Raising a lower bound a few operators at a time: 5 electrons in 4 orbitals of the radical cation of carbamic acid with its C–O3 bond stretched to 1.40 Å

CH₃NO₂⁺, the radical cation of carbamic acid (SMILES NC(=O)O, with its heavy atoms numbered from the left), with its C–O3 bond stretched from 1.22 to 1.40 Å. Bond lengths in Å: N–C 1.38. We keep 5 electrons in 4 atom-centred combinations of ROHF/6-31G* orbitals of the doublet, and freeze the other 26. They are 1 = p(O3), 2 = p(N), 3 = p(C), 4 = p′(O3).

Let a_p and b_p remove an up and a down electron from orbital p, and E_pq = a_p†a_q + b_p†b_q. Then H = Σ h_pq E_pq + ½ Σ (pq|rs) (E_pq E_rs − δ_qr E_ps) is defined by these rounded integrals, with h_pq = h_qp and (pq|rs) = (qp|rs) = (rs|pq). Any others are set to zero. That can drop small repulsion integrals. With that and the rounding, this H is only a model of the active space. Energies are in millihartree.
h11 = −2763, h22 = −1982, h33 = −1855, h44 = −2783, h12 = 5, h13 = −108, h14 = −1, h23 = −123, h24 = −11, h34 = −36
(11|11) = 807, (11|22) = 219, (11|33) = 331, (11|44) = 727, (22|22) = 687, (22|33) = 331, (22|44) = 226, (33|33) = 608, (33|44) = 328, (44|44) = 808
(13|13) = 4, (14|14) = 40, (23|23) = 6
(11|12) = 3, (11|13) = −4, (11|14) = 5, (11|23) = −4, (11|24) = −2, (22|12) = 5, (22|13) = −3, (22|14) = −2, (22|23) = 2, (33|13) = −3, (33|23) = −8, (44|12) = 3, (44|13) = −4, (44|14) = 5, (44|23) = −3, (44|24) = −3

E₀ is the lowest energy of this finite-basis H for N↑ = 3 up and N↓ = 2 down electrons. Write u_p = a_p†a_p and d_p = b_p†b_p for the occupations. ⟨H⟩ is linear in the moments, the expectation values of normal-ordered products, which make up the reduced density matrices (RDMs). As H is real, we can take the state to be real, so that a product and its adjoint have the same moment. Minimizing ⟨H⟩ over all values of the moments that meet a chosen set of necessary conditions is a semidefinite program, and gives a lower bound (the variational 2-RDM method, or bootstrap).

The N-representability conditions that we impose are:
- Sum rules: ⟨(N↑ − 3)X⟩ = ⟨(N↓ − 2)X⟩ = 0, where X is 1, a_p†a_q or b_p†b_q.
- Box bounds: a product of occupations has a moment between 0 and 1, and any other moment is within ±0.5.
- ⟨A†A⟩ ≥ 0 for each single operator A that is a product of one or two creators or annihilators.
- The square O†O has ⟨O†O⟩ ≥ 0 for every real combination O of the operators in a chosen basis, so that their moment matrix ⟨A†B⟩ is positive semidefinite. It has a block for each way of changing N↑ and N↓: a†a (with b†b and 1), a†b, b†a, aa, ba, bb, a†a†, a†b†, b†b†, a, b, a† and b†. Complete blocks give the P (pair), Q (hole pair) and G (particle–hole) conditions.

This H is small enough to diagonalize, so we do that first. To make a trial state, we take the main kets of the exact lowest state, and optimize and round their amplitudes. This trial state, which we don't normalize, gives an upper bound. In its kets, pq creates the singlet pair a_p†b_q† + a_q†b_p†, pp creates a_p†b_p†, and a lone p creates a_p†.
ψ = 200|11 22 4⟩ + 113|11 23 4⟩ + 66|13 22 4⟩ + 30|11 33 4⟩ − 30|12 33 4⟩ − 27|11 44 2⟩ − 21|13 44 2⟩ + 11|11 22 3⟩ + 10|22 33 4⟩ + 8|22 44 1⟩ − 7|11 44 3⟩ − 6|11 33 2⟩ + 6|33 44 1⟩ − 6|33 44 2⟩ + 5|11 24 3⟩ + 5|14 22 3⟩ + 4|23 44 1⟩ − 2|22 33 1⟩
Its energy is U ≈ −8263.953, and its correlation energy, counted from the determinant of its most occupied natural orbitals, is 12.0. The orbitals hold 1.85, 1.61, 0.51 and 1.02 electrons, each rounded separately. By the gap we mean U minus the lower bound, and by a gain or loss a rise or fall of the lower bound. We also solve with complete blocks beforehand, and use that bound and E₀ to judge our progress and decide when to stop.

We start with these operators in the basis:
Complete blocks: aa, ba, bb
The bound is then −8552.6.

At each step we look for single operators or small groups that would rule out the current minimizer, and shortlist them, mainly by cheap estimates that use ψ. We try each candidate by solving again, and keep the one that raises the bound most per operator. Those that we show or work through are picked afterwards: the winner, and a sample that favours large gains and violations. Choices are made before rounding, and ties or very near ties are broken arbitrarily. Gains, losses and computed bounds follow from the rounded gaps, so a very small gain or loss shows as zero. Moments, matrix entries, weights and other diagnostics are each rounded from unrounded values, so they can disagree in the last digits, or show as zero when small. Numbers are computed in floating point unless they are called proved. Proved bounds are rounded outwards, and the windows between them come from the printed numbers, as do percentages. By the minimizer we mean the optimal moments, taken near their analytic centre if they aren't unique.

In tables, O combines the new operators, and perhaps some already in the basis, so that its square has a negative average at the minimizer.

Steps 1 to 6, showing only what we keep:
step | gap | add | O | ⟨O†O⟩ | in ψ | gain
1 | 288.6 | a1†b2†, a2†b2†, a3†b2† | a2†b2† + a3†b2† + 0.6 a1†b2† | −1.7 | 0.06 | 85.8
2 | 202.8 | a3†b3† | a3†b3† + 0.9 a3†b2† | −0.64 | 0.14 | 33.8
3 | 169.0 | a1†b1†, a4†b4† | a1†b1† + a4†b4† | −0.84 | 0.005 | 32.6
4 | 136.4 | a1†b4†, a4†b1† | a1†b4† + a4†b1† | −0.77 | 0.053 | 31.3
5 | 105.1 | a1†b3† | a3†b3† + 0.9 a1†b3† − 0.8 a1†b2† | −0.49 | 0.19 | 15.4
6 | 89.7 | a3†b4† | a1†b4† + 0.5 a3†b4† | −0.14 | 0.036 | 15.0

The dual solution is a certificate: it writes ⟨H⟩ as the bound plus nonnegative terms, such as weighted squares. A term's slack is its value in ψ, so the slacks add up to the gap and show where the bound, or ψ, falls short. In a tight certificate, an operator's square can therefore have a large weight only if the operator nearly annihilates ψ. A certificate's split into squares isn't unique, so squares that we quote in different places can come from different splits. If a square averages to −v at the minimizer, forcing it up to zero should raise the bound by about kv²/2, where k is its stiffness. A new operator often gains more than that, since it allows other squares too. One extra solve gives the stiffness of every square: 1/k = gᵀ(∇²Φ)⁻¹g, where g is the gradient of that average with respect to the independent moments, and Φ = −μ Σ log det is the interior-point solver's barrier, summed over the blocks and scalar inequalities, at the central path's point with μ = gap/200.

Step 7. The gap is 74.7. We try 22 candidates, and show 9.
Slack in each block or other part of the certificate, leaving out any that rounds to zero: box bounds 6, single operators 17, aa 14, ba 21, bb 5, a†b† 12.
Terms with most slack, taking at most one from each block: the square of a2a1 − 0.99 a4a1 + 0.81 a4a2 + 0.52 a3a1 + … with weight 4.3 has 13; the square of a2†b1 with weight 78 has 13.
(a) The minimizer has ⟨a2†a4⟩ = 0.31 (−0.02 in ψ; coefficient −22 in ⟨H⟩, counting every term with this moment), ⟨a3†a4⟩ = 0.33 (0.04 in ψ; coefficient −72 in ⟨H⟩), ⟨u2⟩ = 0.76, ⟨u3⟩ = 0.47, ⟨u4⟩ = 1.00 and ⟨a2†a3⟩ = 0.30. For O = a4† + 0.7 a2† + 0.6 a3†,
⟨O†O⟩ = [1 − ⟨u4⟩] + 0.49[1 − ⟨u2⟩] + 0.36[1 − ⟨u3⟩] − 1.4⟨a2†a4⟩ − 1.2⟨a3†a4⟩ − 0.84⟨a2†a3⟩ = 0.00 + 0.12 + 0.19 − 0.43 − 0.40 − 0.25 = −0.77, against 0.042 in ψ.
Adding a2†, a3† and a4† would give the enlarged matrix the lowest eigenvalue −0.42, whose eigenvector's square has stiffness 550, which suggests a gain of 49. They gain 19.5.
(b) The minimizer has ⟨u1d1⟩ = 0.33 (0.86 in ψ), ⟨a1†a3⟩ = 0.36 (0.22 in ψ; coefficient −216 in ⟨H⟩), ⟨u1⟩ = 0.78, ⟨d1⟩ = 0.55, ⟨u3d1⟩ = 0.22 and ⟨d1a1†a3⟩ = 0.11. For O = a1†b1† + 0.7 a3†b1†,
⟨O†O⟩ = [1 − ⟨u1⟩ − ⟨d1⟩ + ⟨u1d1⟩] + 0.49[1 − ⟨u3⟩ − ⟨d1⟩ + ⟨u3d1⟩] + 1.4[⟨d1a1†a3⟩ − ⟨a1†a3⟩] = 0.00 + 0.10 − 0.35 = −0.25, against 0.019 in ψ.
Adding a3†b1† would give eigenvalue −0.27 and stiffness 74, so we expect 2.7. It gains 19.7.
Gains from other candidates: a2†a1, a3†a1 and a4†a1 → 14.5; a1†a2†, a1†a4† and a2†a4† → 13.6; a1†a3†, a2†a3† and a3†a4† → 13.6; a2†b1† → 1.4; a2†b4† → 1.6; a4†b2† → 4.5; a4†b3† → 5.5.
We keep a3†b1†, which puts a pair into p(O3) and p(C). The operator a3†b1† + 0.3 a3†b3† puts an electron into the bonding combination of p(O3) and p(C), φ1 + 0.3φ3 (where φ_p is orbital p), which already holds 0.99 down electrons. So its square averages to only 0.0050 in ψ, against 0.065 for a3†b1† alone. The new certificate has a3†b1† in the square of a1†b1† + 0.55 a3†b3† + 0.53 a3†b1† − 0.24 a1†b2† + …, with weight 112, and its cross terms with a3†b1† supply −118 of the coefficient −216 of ⟨a1†a3⟩ in ⟨H⟩.

Step 8. The gap is 55.0. We try 22 candidates.
Slack by part: box bounds 9, single operators 5, aa 3, ba 20, bb 5, a†b† 13.
The off-diagonal moments that lower the minimizer's energy most, relative to ψ, are ⟨a1†a3⟩ = 0.30 (0.22 in ψ; coefficient −216 in ⟨H⟩), ⟨a3†a4⟩ = 0.26 (0.04 in ψ; coefficient −72 in ⟨H⟩) and ⟨a2†a4⟩ = 0.34 (−0.02 in ψ; coefficient −22 in ⟨H⟩).
As a check, we then solve for each operator not yet in block a†b†, with these gains: a2†b1† → 2.2; a2†b3† → 10.3; a2†b4† → 2.2; a4†b2† → 9.0; a4†b3† → 7.5.
The best of these is also the best of our candidates. We keep a2†b3†, which puts a pair into p(N) and p(C). The operator a2†b3† + 0.5 a3†b3† puts an electron into the bonding combination of p(N) and p(C), φ2 + 0.5φ3, which already holds 0.99 up electrons. So its square averages to only 0.0014 in ψ, against 0.15 for a2†b3† alone. The new certificate has a2†b3† in the square of a2†b3† + 0.44 a3†b3† + 0.24 a2†b2† − 0.2 a3†b2† + …, with weight 106, and its cross terms with a2†b3† supply −94 of the coefficient −246 of ⟨a2†a3⟩ in ⟨H⟩.

Step 9. The gap is 44.7. We try 22 candidates, and show 9.
(a) The minimizer has ⟨u1a2†a4⟩ = 0.5 (−0.02 in ψ; coefficient −4 in ⟨H⟩), ⟨u1⟩ = 0.75 (0.93 in ψ), ⟨u1u2⟩ = 0.59 and ⟨u1u4⟩ = 0.75. For O = a4†a1 + 0.9 a2†a1,
⟨O†O⟩ = [⟨u1⟩ − ⟨u1u4⟩] + 0.81[⟨u1⟩ − ⟨u1u2⟩] − 1.8⟨u1a2†a4⟩ = 0.00 + 0.13 − 0.90 = −0.77, against 0.18 in ψ.
Adding a2†a1 and a4†a1 would give eigenvalue −0.43 and stiffness 870, so we expect 80, except that a gain can't exceed the gap. They gain 10.4.
(b) The minimizer has ⟨a2†a4⟩ = 0.35 (−0.02 in ψ; coefficient −22 in ⟨H⟩), ⟨u2⟩ = 0.84, ⟨u4⟩ = 1.00, ⟨d3⟩ = 0.36, ⟨u2d3⟩ = 0.30, ⟨u4d3⟩ = 0.36 and ⟨d3a2†a4⟩ = 0.02. For O = a4†b3† + 0.9 a2†b3†,
⟨O†O⟩ = [1 − ⟨u4⟩ − ⟨d3⟩ + ⟨u4d3⟩] + 0.81[1 − ⟨u2⟩ − ⟨d3⟩ + ⟨u2d3⟩] + 1.8[⟨d3a2†a4⟩ − ⟨a2†a4⟩] = 0.00 + 0.08 − 0.59 = −0.51, against 0.15 in ψ.
Adding a4†b3† would give eigenvalue −0.52 and stiffness 53, so we expect 7.2. It gains 15.8.
Gains from other candidates: u1 and a2†a4 → 2.8; u1, a4†a2 and d2 → 9.6; a2†b1 and a4†b1 → 2.3; a3†b4 and a4†b4 → 8.8; a4†b2† → 10.2; a2†, a3† and a4† → 19.8; a2† and a4† → 9.4.
We keep a4†b3†, which puts a pair into p(C) and p′(O3). The new certificate has a4†b3† in the square of a4†b3† + 0.26 a3†b3† + 0.24 a2†b3† − 0.23 a3†b1† + …, with weight 75, and its cross terms with a4†b3† supply −39 of the coefficient −72 of ⟨a3†a4⟩ in ⟨H⟩.

Step 10. The gap is 28.91. We try 22 candidates, and show 11.
(a) The minimizer has ⟨d2⟩ = 0.60 (0.79 in ψ), ⟨u1d2⟩ = 0.56, ⟨u2d2⟩ = 0.47 and ⟨d2a1†a2⟩ = −0.14. For O = a1†b2 − 0.7 a2†b2,
⟨O†O⟩ = [⟨d2⟩ − ⟨u1d2⟩] + 0.49[⟨d2⟩ − ⟨u2d2⟩] + 1.4⟨d2a1†a2⟩ = 0.040 + 0.064 − 0.196 = −0.092, against 0.004 in ψ.
Adding a1†b2 and a2†b2 would give eigenvalue −0.071 and stiffness 900, so we expect 2.3. They gain 2.55.
(b) The minimizer has ⟨a2†a4⟩ = 0.19 (−0.02 in ψ; coefficient −22 in ⟨H⟩), ⟨d2a2†a4⟩ = −0.15 (−0.02 in ψ; coefficient 0 in ⟨H⟩), ⟨u4d2⟩ = 0.59 (0.78 in ψ), ⟨u2⟩ = 0.87 and ⟨u4⟩ = 0.97. For O = a2†b2† + a4†b2†,
⟨O†O⟩ = [1 − ⟨u2⟩ − ⟨d2⟩ + ⟨u2d2⟩] + [1 − ⟨u4⟩ − ⟨d2⟩ + ⟨u4d2⟩] + 2[⟨d2a2†a4⟩ − ⟨a2†a4⟩] = 0.00 + 0.02 − 0.68 = −0.66, against 0.019 in ψ.
Adding a4†b2† would give eigenvalue −0.45 and stiffness 46, so we expect 4.7. It gains 10.50.
(c) The minimizer has ⟨u1a2†a4⟩ = 0.49 (−0.02 in ψ; coefficient −4 in ⟨H⟩), ⟨u1⟩ = 0.77 (0.93 in ψ), ⟨u1u2⟩ = 0.64 and ⟨u1u4⟩ = 0.75. For O = a4†a1 + 0.9 a2†a1,
⟨O†O⟩ = [⟨u1⟩ − ⟨u1u4⟩] + 0.81[⟨u1⟩ − ⟨u1u2⟩] − 1.8⟨u1a2†a4⟩ = 0.02 + 0.11 − 0.88 = −0.75, against 0.18 in ψ.
Adding a2†a1 and a4†a1 would give eigenvalue −0.42 and stiffness 71, so we expect 6.3. They gain 2.56.
Gains from other candidates: u1 and a4†a2 → 1.75; u1, a4†a2 and d2 → 3.14; a4†a2 and d3 → 2.14; a2†b3 and a4†b3 → 6.52; a1†a2†, a1†a4† and a3†a4† → 2.40; a2†b1† → 2.42; a2†, a3† and a4† → 6.60; a2† and a4† → 2.45.
We keep a4†b2†, which puts a pair into p(N) and p′(O3).

Step 11. The gap is 18.41. We try 22 candidates, and show 10.
Slack by part: single operators 1.3, aa 0.9, ba 4.3, bb 4.3, a†b† 7.6.
Terms with most slack: the square of a1†b1† + 0.78 a2†b2† − 0.56 a1†b4† + 0.49 a3†b3† + … with weight 79 has 3.9; the square of b2a3 + 0.97 b3a3 − 0.63 b2a2 − 0.62 b2a1 + … with weight 48 has 2.9.
(a) The minimizer has ⟨d1a2†a4⟩ = −0.21 (−0.02 in ψ; coefficient −4 in ⟨H⟩), ⟨u4d1⟩ = 0.72 (0.92 in ψ), ⟨a2†a4⟩ = 0.04 (−0.02 in ψ; coefficient −22 in ⟨H⟩), ⟨u2⟩ = 0.85, ⟨u4⟩ = 0.99, ⟨d1⟩ = 0.73 and ⟨u2d1⟩ = 0.65. For O = a4†b1† + 0.9 a2†b1†,
⟨O†O⟩ = [1 − ⟨u4⟩ − ⟨d1⟩ + ⟨u4d1⟩] + 0.81[1 − ⟨u2⟩ − ⟨d1⟩ + ⟨u2d1⟩] + 1.8[⟨d1a2†a4⟩ − ⟨a2†a4⟩] = 0.00 + 0.06 − 0.45 = −0.39, against 0.011 in ψ.
Adding a2†b1† would give eigenvalue −0.28 and stiffness 12, so we expect 0.47. It gains 1.09.
(b) The minimizer has ⟨a2†b4†b2a4⟩ = 0.17 (−0.01 in ψ; coefficient 0 in ⟨H⟩) and ⟨d4⟩ = 0.27 (0.03 in ψ). For A = a2†b4†, B = a4†b2† and C = a3†b4†,
⟨A†A⟩ = 1 − ⟨u2⟩ − ⟨d4⟩ + ⟨u2d4⟩ = 0.13
⟨A†B⟩ = ⟨a2†b4†b2a4⟩ = 0.17, ⟨B†B⟩ = 1 − ⟨u4⟩ − ⟨d2⟩ + ⟨u4d2⟩ = 0.01
⟨A†C⟩ = −⟨a2†a3⟩ + ⟨d4a2†a3⟩ = −0.28, ⟨B†C⟩ = ⟨a3†b4†b2a4⟩ = 0.05, ⟨C†C⟩ = 1 − ⟨u3⟩ − ⟨d4⟩ + ⟨u3d4⟩ = 0.56
So O = A − B + 0.4C has ⟨O†O⟩ = −0.37, against 0.018 in ψ.
Adding a2†b4† would give eigenvalue −0.27 and stiffness 5.5, so we expect 0.20. It gains 1.90.
Gains from other candidates: a1†a4 and a2†a4 → 1.56; a2†a1, a3†a1 and a4†a1 → 0.80; a1†b2 and a2†b2 → 2.71; a1†b3 and a2†b2 → 2.28; a1†a2† and a1†a4† → 0.79; a1†a3† and a2†a3† → 1.72; a1†a4† and a2†a4† → 1.72; a2†a3† and a3†a4† → 0.79.
We keep a2†b4†, which puts a pair into p(N) and p′(O3). The operator a2†b4† − 1.7 a1†b4† puts an electron into the combination of orbitals φ2 − 1.7φ1, which already holds 1.00 up electrons. So its square averages to only 0.0081 in ψ, against 0.17 for a2†b4† alone. The new certificate has a2†b4† in the square of a2†b4† + 0.86 a2†b2† − 0.42 a1†b4† + 0.38 a2†b3† + …, with weight 39, and its cross terms with a2†b4† supply −30 of the coefficient −72 of ⟨b3†b4⟩ in ⟨H⟩.

Step 12. The gap is 16.51. We try 22 candidates, and show 9.
(a) The minimizer has ⟨u4a1†a2⟩ = −0.30 (−0.10 in ψ; coefficient 6 in ⟨H⟩), ⟨u1⟩ = 0.82, ⟨u2⟩ = 0.86, ⟨u1u4⟩ = 0.80, ⟨u2u4⟩ = 0.83 and ⟨a1†a2⟩ = −0.17. For O = a4†a1 − a4†a2,
⟨O†O⟩ = [⟨u1⟩ − ⟨u1u4⟩] + [⟨u2⟩ − ⟨u2u4⟩] − 2[⟨a1†a2⟩ − ⟨u4a1†a2⟩] = 0.02 + 0.03 − 0.26 = −0.21, against 0.005 in ψ.
Adding a4†a1 and a4†a2 would give eigenvalue −0.10 and stiffness 230, so we expect 1.2. They gain 0.90.
(b) The minimizer has ⟨u4d1⟩ = 0.70 (0.92 in ψ), ⟨d1a2†a4⟩ = −0.09 (−0.02 in ψ; coefficient −4 in ⟨H⟩), ⟨a2†a4⟩ = 0.05 (−0.02 in ψ; coefficient −22 in ⟨H⟩), ⟨u4⟩ = 0.98, ⟨d1⟩ = 0.72 and ⟨u2d1⟩ = 0.62. For O = a4†b1† + 0.9 a2†b1†,
⟨O†O⟩ = [1 − ⟨u4⟩ − ⟨d1⟩ + ⟨u4d1⟩] + 0.81[1 − ⟨u2⟩ − ⟨d1⟩ + ⟨u2d1⟩] + 1.8[⟨d1a2†a4⟩ − ⟨a2†a4⟩] = 0.00 + 0.03 − 0.25 = −0.22, against 0.011 in ψ.
Adding a2†b1† would give eigenvalue −0.19 and stiffness 19, so we expect 0.34. It gains 2.79.
(c) The minimizer has ⟨u1d3⟩ = 0.348 (0.25 in ψ), ⟨d2⟩ = 0.64, ⟨d3⟩ = 0.348, ⟨u3d2⟩ = 0.19 and ⟨a1†b2†b3a3⟩ = 0.093. For O = a1†b3 + 0.2 a3†b2,
⟨O†O⟩ = [⟨d3⟩ − ⟨u1d3⟩] + 0.04[⟨d2⟩ − ⟨u3d2⟩] − 0.4⟨a1†b2†b3a3⟩ = 0.0000 + 0.0180 − 0.0372 = −0.0192, against 0.0051 in ψ.
Adding a1†b3 and a3†b2 would give eigenvalue −0.018 and stiffness 13000, so we expect 2.1. They gain 1.70.
Gains from other candidates: a1†a2, a1†a4 and a2†a4 → 1.38; a1†a4 and a2†a4 → 1.05; a1†b2 and a2†b2 → 1.69; a1†b4, a2†b4 and a3†b4 → 1.41; a1†b4, a2†b4 and a4†b4 → 1.35; a1†a4† and a2†a4† → 1.32.
We keep a2†b1†, which puts a pair into p(O3) and p(N). The operator a2†b1† + 0.3 a2†b3† puts an electron into the bonding combination of p(O3) and p(C), φ1 + 0.3φ3, which already holds 0.99 down electrons. So its square averages to only 0.00050 in ψ, against 0.012 for a2†b1† alone. The new certificate has a2†b1† in the square of a2†b2† + 0.43 a2†b4† + 0.39 a2†b3† + 0.25 a4†b1† + 0.14 a2†b1† + …, with weight 236, and its cross terms with a2†b1† supply −17 of the coefficient −22 of ⟨a2†a4⟩ in ⟨H⟩.

Step 13. The gap is 13.72. We try 22 candidates, and show 6.
Off the diagonal, the energy is lowered most by ⟨a1†a3⟩ = 0.28 (0.22 in ψ; coefficient −216 in ⟨H⟩), ⟨b1†b3⟩ = 0.27 (0.23 in ψ; coefficient −216 in ⟨H⟩) and ⟨b3†b4⟩ = 0.09 (0.04 in ψ; coefficient −72 in ⟨H⟩).
Gains from some candidates: a1†a3, a2†a3 and a4†a3 → 0.63; a2†a1, a3†a1, a4†a2 and a4†a3 → 0.35; a2†a1, a3†a1 and a4†a3 → 0.34; a1†b3, a1†b4, a2†b3 and a3†b4 → 1.68; a1†a3† and a2†a3† → 0.60; a1†a4† and a2†a3† → 0.38.
A larger group can help where its members can't. So when progress is slow, we may also add many of a block's operators at once, and repeatedly drop those that the certificate needs least. Of the groups along the way that are small enough for one step (never over 14) and keep over 15% of the gain that the pruning starts with, we take the one that gains most per operator. Blocks that are hardly violated or lack fewer than four operators are left out. A dash means that the operators added gain too little to be worth pruning, or that pruning left no such group.
block | lowest eigenvalue if complete | missing operators | gain from all | group left by pruning | its gain | per operator
a†a | −0.38 | 33 | 12.14 | u1, a1†a3, a3†a1, u3, b1†b3, d2, b3†b1, d3 | 8.16 | 1.02
a†b | −0.039 | 16 | 6.11 | a1†b2, a1†b3, a2†b1, a2†b3, a3†b1, a3†b2, a3†b3, a4†b3 | 4.31 | 0.54
a†a† | −0.30 | 6 | 1.40 | a1†a3†, a2†a3†, a3†a4† | 1.11 | 0.37
We keep u1, a1†a3, a3†a1, u3, b1†b3, d2, b3†b1 and d3.

Step 14. The gap is 5.56. We try 32 candidates, and show 8.
Slack by part: a†a 1.3, aa 0.5, ba 0.8, bb 1.5, a†b† 1.5.
Terms with most slack: the square of u1 − 0.81 d3 − 0.67 a1†a3 − 0.65 d2 + … with weight 204 has 1.1; the square of b3b1 − 0.57 b2b1 − 0.4 b3b2 − 0.22 b4b1 + … with weight 82 has 0.9.
Off the diagonal, the energy is lowered most by ⟨b1†b3⟩ = 0.247 (0.231 in ψ; coefficient −216 in ⟨H⟩), ⟨a1†a3⟩ = 0.230 (0.219 in ψ; coefficient −216 in ⟨H⟩), ⟨b2†b4⟩ = 0.17 (0.12 in ψ; coefficient −22 in ⟨H⟩) and ⟨a3†a4⟩ = 0.052 (0.040 in ψ; coefficient −72 in ⟨H⟩).
add | lowest eigenvector of the enlarged matrix | eigenvalue −v | eigenvector's square in ψ | k | kv²/2 | gain
a2†a1 | 0.7 a2†a1 − 0.4 a1†a3 + 0.4 a3†a1 − 0.3 u3 + … | −0.010 | 0.0093 | 930 | 0.05 | 0.20
a2†a3 | 0.6 a2†a3 + 0.6 a1†a3 + 0.4 u3 − 0.3 u1 + … | −0.025 | 0.0025 | 1400 | 0.44 | 0.71
a2†a4 | 0.7 a1†a3 + 0.5 a2†a4 + 0.3 u3 − 0.3 u1 + … | −0.11 | 0.051 | 32 | 0.19 | 0.21
a4†a3 | 0.7 a4†a3 − 0.7 a1†a3 + 0.2 u1 − 0.1 u3 + … | −0.041 | 0.0010 | 94 | 0.08 | 0.08
u4 | 0.7 a1†a3 − 0.6 u4 + 0.2 u1 + 0.2 d3 + … | −0.034 | 0.0043 | 190 | 0.11 | 0.57
a2†b2, a3†b2 | 0.9 a2†b2 + 0.5 a3†b2 | −0.0029 | 0.00055 | 62000 | 0.26 | 0.26
a1†a3†, a2†a3† | 0.7 a1†a3† − 0.7 a2†a3† | −0.030 | 0 | 1100 | 0.50 | 0.37
a1†a4†, a2†a3† | 0.7 a1†a4† − 0.7 a2†a3† | −0.16 | 0 | 23 | 0.29 | 0.12
We keep a2†a3, which moves an electron from p(C) to p(N). To see why a2†a3 and d2 go together, note that a2†a3|11 23 4⟩ = d2|11 22 4⟩ and a2†a3|11 24 3⟩ = −d2|11 22 4⟩. In ψ, |11 23 4⟩, |11 24 3⟩ and |11 22 4⟩ have amplitudes 113, 5 and 200, so they cancel in a2†a3 − 0.54 d2. Its square averages to 0.075 in ψ, against 0.17 for a2†a3 alone. The new certificate has a2†a3 in the square of a2†a3 + 0.52 u3 − 0.45 d2 − 0.014 u1 + …, with weight 70, and its cross terms with a2†a3 supply −1.9 of the coefficient −8 of ⟨u1a2†a3⟩ in ⟨H⟩.

Step 15. The gap is 4.85. We try 30 candidates, and show 10.
add | eigenvector | −v | in ψ | k | kv²/2 | gain
1 | 0.6 d3 + 0.5 d2 + 0.4 a1†a3 − 0.3 + … | −0.00093 | 0.0021 | 450000 | 0.19 | 0.32
a4†a1 | 0.7 a4†a1 + 0.6 a2†a3 + 0.3 u3 − 0.2 u1 + … | −0.12 | 0.002 | 16 | 0.12 | 0.07
a4†a2 | 0.7 a4†a2 − 0.7 a1†a3 + 0.2 u1 + 0.1 b1†b3 + … | −0.10 | 0.004 | 17 | 0.09 | 0.09
u4 | 0.7 a1†a3 − 0.5 u4 + 0.3 d2 − 0.3 a2†a3 + … | −0.010 | 0.0028 | 100 | 0.01 | 0.39
d1 | 0.6 a1†a3 − 0.5 a2†a3 + 0.4 d2 − 0.3 d1 + … | −0.0024 | 0.0025 | 17000 | 0.05 | 0.36
b2†b4 | 0.6 a1†a3 − 0.5 u1 − 0.4 b2†b4 + 0.4 d2 + … | −0.0035 | 0.0061 | 13000 | 0.08 | 0.41
b3†b4 | 0.5 a1†a3 − 0.5 a2†a3 + 0.4 d2 − 0.2 b3†b4 + … | −0.00087 | 0.0017 | 61000 | 0.02 | 0.14
d4 | 0.7 a2†a3 − 0.6 a1†a3 − 0.2 d2 − 0.1 d4 + … | −0.00055 | 0.0019 | 41000 | 0.01 | 0.02
a2†b2, a3†b2 | 0.9 a2†b2 + 0.5 a3†b2 | −0.0012 | 0.00047 | 110000 | 0.08 | 0.07
a2†a4†, a3†a4† | 0.7 a2†a4† + 0.7 a3†a4† | −0.0042 | 0 | 39000 | 0.34 | 0.27
We keep b2†b4, which moves an electron from p′(O3) to p(N).

Step 16. The gap is 4.44. We try 29 candidates, and show 9.
add | eigenvector | −v | in ψ | k | kv²/2 | gain
u2 | 0.6 a1†a3 − 0.6 a2†a3 − 0.3 b1†b3 + 0.2 u2 + … | −0.0019 | 0.0025 | 1400 | <0.01 | 0.05
a4†a1 | 0.7 a4†a1 + 0.6 a2†a3 + 0.3 u3 − 0.2 u1 + … | −0.12 | 0.002 | 17 | 0.12 | 0.08
b1†b2 | 0.6 b1†b3 − 0.5 u1 + 0.4 d2 − 0.3 b1†b2 + … | −0.0022 | 0.0019 | 48000 | 0.12 | 0.29
u4 | 0.7 a1†a3 − 0.5 u4 + 0.3 d2 − 0.3 a2†a3 + … | −0.0093 | 0.0028 | 100 | <0.01 | 0.29
b3†b4 | 0.6 a1†a3 − 0.4 u1 + 0.4 d3 − 0.3 b3†b4 + … | −0.0016 | 0.0020 | 57000 | 0.07 | 0.25
b4†b3 | 0.8 a1†a3 − 0.4 u1 + 0.3 u3 − 0.07 b4†b3 + … | −0.00063 | 0.0022 | 61000 | 0.01 | 0.04
d4 | 0.8 a2†a3 + 0.4 u3 − 0.3 d2 − 0.1 d4 + … | −0.00064 | 0.0017 | 28000 | 0.01 | 0.02
a1†a2†, a3†a4† | 0.7 a1†a2† − 0.7 a3†a4† | −0.11 | 0 | 21 | 0.13 | 0.07
a2†a4†, a3†a4† | 0.7 a2†a4† + 0.7 a3†a4† | −0.0044 | 0 | 35000 | 0.34 | 0.24
We keep b1†b2, which moves an electron from p(N) to p(O3).

Step 17. The gap is 4.15. We try 29 candidates, and show 7.
Slack by part: a†a 1.36, aa 0.19, ba 0.38, bb 1.23, a†b† 0.99.
Terms with most slack: the square of u1 − 0.76 d3 − 0.7 d2 − 0.68 a1†a3 + … with weight 204 has 1.0; the square of b3b1 − 0.55 b2b1 − 0.27 b3b2 − 0.18 b4b1 + … with weight 85 has 0.8; the square of a3†b2† + 0.49 a3†b3† − 0.31 a2†b3† + 0.23 a3†b1† + … with weight 120 has 0.42.
Off the diagonal, the energy is lowered most by ⟨b1†b3⟩ = 0.244 (0.231 in ψ; coefficient −216 in ⟨H⟩), ⟨a1†a3⟩ = 0.225 (0.219 in ψ; coefficient −216 in ⟨H⟩) and ⟨a3†a4⟩ = 0.051 (0.040 in ψ; coefficient −72 in ⟨H⟩).
add | eigenvector | −v | in ψ | k | kv²/2 | gain
1 | 0.5 d2 + 0.5 d3 + 0.4 a1†a3 − 0.3 + … | −0.00062 | 0.0019 | 390000 | 0.07 | 0.18
a1†a4 | 0.6 a2†a3 + 0.5 a1†a4 + 0.4 u3 − 0.3 a1†a3 + … | −0.035 | 0.021 | 34 | 0.02 | 0.13
a4†a1 | 0.7 a4†a1 + 0.6 a2†a3 + 0.3 u3 − 0.2 u1 + … | −0.12 | 0.001 | 17 | 0.12 | 0.07
a4†a2 | 0.7 a4†a2 − 0.7 a1†a3 + 0.2 u1 − 0.1 u3 + … | −0.10 | 0.003 | 18 | 0.09 | 0.08
u4 | 0.6 a1†a3 − 0.5 u4 + 0.4 d2 − 0.3 a2†a3 + … | −0.0070 | 0.0027 | 140 | <0.01 | 0.35
d1 | 0.5 a2†a3 − 0.4 d2 − 0.4 b1†b3 + 0.4 d1 + … | −0.0045 | 0.0023 | 6300 | 0.06 | 0.38
a1†a2†, a1†a3† | 0.7 a1†a2† − 0.7 a1†a3† | −0.0038 | 0 | 40000 | 0.29 | 0.24
We keep d1, which counts the down electrons in p(O3).

Steps 18 to 23, showing only what we keep:
step | gap | add | O | ⟨O†O⟩ | in ψ | gain
18 | 3.77 | a4†a3 | a4†a3 − 0.7 a1†a3 | −0.074 | 0.018 | 0.30
19 | 3.47 | u4 | u4 − 0.9 a1†a3 − 0.7 u1 − 0.3 a3†a1 | −0.067 | 0.025 | 0.25
20 | 3.22 | b4†b2 | (no short one found with round coefficients and a sizeable violation) | – | – | 0.16
21 | 3.06 | b2†b1, b2†b3 | b2†b3 − 0.8 b2†b1 − 0.6 a2†a3 − 0.4 d2 − 0.26 b3†b1 + 0.18 u1 | −0.0075 | 0.0065 | 0.33
22 | 2.730 | 1 | a1†a3 + 0.8 u4 + 0.5 a2†a3 + 0.5 u3 − 0.5 b1†b3 − 1.2 | −0.0030 | 0.0024 | 0.198
23 | 2.532 | b4†b1, b4†b3 | a4†a3 − b4†b3 + 0.5 b4†b2 + 0.3 b4†b1 | −0.0074 | 0.012 | 0.281

With 36 operators added, the bound is −8266.204 and the gap is 2.251. We stop here to keep the program small.

To judge what completing one block would gain, we can add up kv²/2 over the negative eigenvectors that it would have at the last minimizer:
block | lowest eigenvalue | Σ kv²/2 | gain
a†a | −0.0063 | 0.003 | 0.673
a†b | −0.0079 | 0.35 | 0.955
b†a | 0.0011 | 0 | 0.000
a†a† | −0.0038 | <0.001 | 0.092
b†b† | 0 | 0 | 0.000
Completing every block, which gives all of P, Q and G, would leave a gap of 0.551. Adding the T1 and T2 conditions as well, ⟨O†O + OO†⟩ ≥ 0 for every cubic O, would leave 0.041.

To see which of the first 18 choices still matter, we take each out of the final basis in turn:
operators | gain when added | loss if removed now
a1†b2†, a2†b2†, a3†b2† | 85.8 | 12.08
a3†b3† | 33.8 | 1.52
a1†b1†, a4†b4† | 32.6 | 29.5
a1†b4†, a4†b1† | 31.3 | 27.9
a1†b3† | 15.4 | 0.690
a3†b4† | 15.0 | 1.91
a3†b1† | 19.7 | 0.87
a2†b3† | 10.3 | 1.96
a4†b3† | 15.8 | 1.16
a4†b2† | 10.50 | 0.92
a2†b4† | 1.90 | 0.350
a2†b1† | 2.79 | 0.609
u1, a1†a3, a3†a1, u3, b1†b3, d2, b3†b1, d3 | 8.16 | 10.68
a2†a3 | 0.71 | 0.632
b2†b4 | 0.41 | 0.301
b1†b2 | 0.29 | 0.195
d1 | 0.38 | 0.074
a4†a3 | 0.30 | 0.361

A cheaper search takes the candidate with the highest score per operator at each step, without trying the others. Let −v be the lowest eigenvalue that the candidate's block would have at the minimizer, and s the average in ψ of that eigenvector's square. From the same start, each score picks up to 13 operators, and stops sooner if it finds no candidate that fits. These are its picks, and the gap after each:
By the violation v: a2†b2† and a3†b2† → 235.2; a3†b3† → 184.5; a2†b3† → 178.5; a4†b3† → 161.1; a4†b2† → 155.8; a1†b3† → 130.0; a2†b4† → 127.5; a1†b2† → 118.4; a4†b4† → 112.9; a1†b1† → 83.5; a4†b1† → 79.1; a1†b4† → 45.0.
By the relative violation v/(v + s): a1†a2† and a1†a3† → 288.6; a1†a4† → 274.9; a2†a3† → 218.9; a2†a4† → 214.5; a3†a4† → 213.7; a1†b1† and a4†b3† → 212.2; a4†b1† → 211.4; a4†b4† → 192.8; a2†b1† → 191.2; a2†b2† → 190.2; a1†b3† → 186.2.
By their product v²/(v + s): a2†b2† and a3†b2† → 235.2; a3†b3† → 184.5; a2†b3† → 178.5; a4†b3† → 161.1; a4†b2† → 155.8; a1†b1† → 154.1; a4†b4† → 126.0; a1†b4† → 119.3; a4†b1† → 86.7; a1†b3† → 58.2; a2†b1† → 54.7; a2†b4† → 50.9.
The search above left 28.91 after 13 operators.

The sum-of-squares certificate for the conditions that we chose, rounded to rational numbers and verified in exact arithmetic, proves E₀ ≥ −8266.204. These are some of its main squares:
weight | operator | slack
218 | b3b2 + 0.27 b3b1 + 0.21 b2b1 − 0.2 b4b3 + … | 0.27
209 | b3a3 − 0.44 b2a3 − 0.28 b3a2 + 0.25 b2a2 + … | 0.19
193 | a1†a3 + 0.56 d3 + 0.48 d2 − 0.48 u1 + … | 0.56
159 | a2†b3† + 0.66 a3†b3† − 0.18 a2†b1† + 0.16 a3†b1† + … | 0.04
131 | a1†b4† + 0.34 a3†b4† + 0.25 a3†b2† + 0.19 a3†b3† + … | 0.15
82 | d2 − 0.79 u1 + 0.78 d3 + 0.62 + … | 0.31
Note that b3b2|13 22 4⟩ = −b2b1|11 22 4⟩. These kets have amplitudes 66 and 200 in ψ, so they cancel in b3b2 + 0.33 b2b1. Its square averages to 0.0018 in ψ, against 0.069 for b3b2 alone.

With the trial state, we have proved −8266.204 ≤ E₀ ≤ −8263.952, a window of 2.252, or 19% of ψ's correlation energy. Our earlier diagonalization gave E₀ ≈ −8263.993, so the lower bound is off by 2.211 and the upper by 0.041.